Dicke model of 5 qubits with a direct dipole coupling

N = 5 qubits with Pauli matrices X, Y, Z couple to an untruncated mode through q = a + a† and y = ΣXᵢ/√N. In units of a's quantum,
H = a†a + ΣZᵢ + 0.5qy − 0.1y².
Enclose the ground energy E over all spin sectors, and ⟨q²⟩.

Bounds and percentage ranges are rounded outwards (lower ends down, upper ends up), and product states' energies are rounded up. Gaps and percentage errors come from the printed numbers.

With |A|² = A†A, a†a = |a − a†|²/4 + q²/4 − 1/2, so the commuting coordinates x = (q, y) have the potential xᵀKx/4, with K = [1, 1; 1, −0.4]. The qubits' splitting is Δ = 2. If their total spin were an oscillator (Holstein–Primakoff), the squared frequencies would be the eigenvalues of diag(1, 2)(K + diag(0, 2)), so z² − 4.2z + 1.2 = 0 and z ≈ 0.308, 3.89. The unrounded roots estimate E as (Σ√z − 3)/2 − 5 ≈ −5.2360. A product state with ⟨X⟩ = 0, and each mode in its best Gaussian state, gives E ≤ −5.1000. Ritz's method on 486 permutation-symmetric states about it gives E ≤ −5.2193, a gain of C ≈ 0.119.

From below, subtract |A|²/4 for one operator A on each mode and each qubit, as if the ground state were a Gaussian in x.
For a: A = (a − a†) + 0.85q + 0.388y. Its commutator leaves (0.85 − 1)/2 = −0.075.
For a qubit: A = −icY + 1.474(X − y/√5) + (0.526q + 1.273y)/√5. Its own X has the weight 1.474 + (1.273 − 1.474)/5 = 1.4338, so c = 2/1.4338 ≈ 1.3949 makes the commutator supply Z. In the sum over the group, Σ(X − y/√N)² = N − y² and its cross terms cancel, so the group costs 5(c² + 1.474²)/4 ≤ 5.1481.
Let W's rows be the linear forms in x that end each A. What is left of K is
K + diag(0, 1.474²) − WᵀW = [0.000824, 0.000602; 0.000602, 0.001603].
That is positive semidefinite, with the nonzero pivots 8.2e-4, 0.0012, so E ≥ −0.075 − 5.1481 = −5.2231.

With more digits, and with parts of W left out:
restriction | lower bound | gap/C | time
no x in the mode's A (adiabatic) | −5.605 | 3.2 | 9 ms
W diagonal | −5.781 | 4.7 | 9 ms
no q in the qubits' A | −5.413 | 1.6 | 10 ms
no y in the mode's A | −5.279 | 0.50 | 10 ms
no restriction | −5.2224 | 0.026 | 9 ms
The oscillator estimate is too low by 11% to 15% of C.

Re-optimized squares give H + 0.05q² ≥ −5.1565 and H − 0.05q² ≥ −5.3051. Subtracting E ≤ −5.2193 and dividing shows 1.256 ≤ ⟨q²⟩ ≤ 1.716 in the ground state, where a's vacuum has 1.

With one thing changed, and C taken afresh in each row:
change | product state's ⟨X⟩ | its energy | oscillator estimate | E | gap/C
mode–qubit couplings × 0.25 | 0 | −5.100000 | −5.111914 | [−5.110320, −5.110303] | 0.0017
× 0.5 | 0 | −5.10000 | −5.13194 | [−5.12932, −5.12918] | 0.0048
× 0.75 | 0 | −5.10000 | −5.16950 | [−5.16417, −5.16349] | 0.011
× 1.5 | 0.628 | −5.258 | unstable | [−5.574, −5.489] | 0.37
× 2 | 0.886 | −6.657 | unstable | [−6.939, −6.708] | 4.5
each N × 4 | 0 | −20.1000 | −20.2360 | [−20.2321, −20.2308] | 0.0099
each N × 20 | 0 | −100.10000 | −100.23599 | [−100.23518, −100.23486] | 0.0024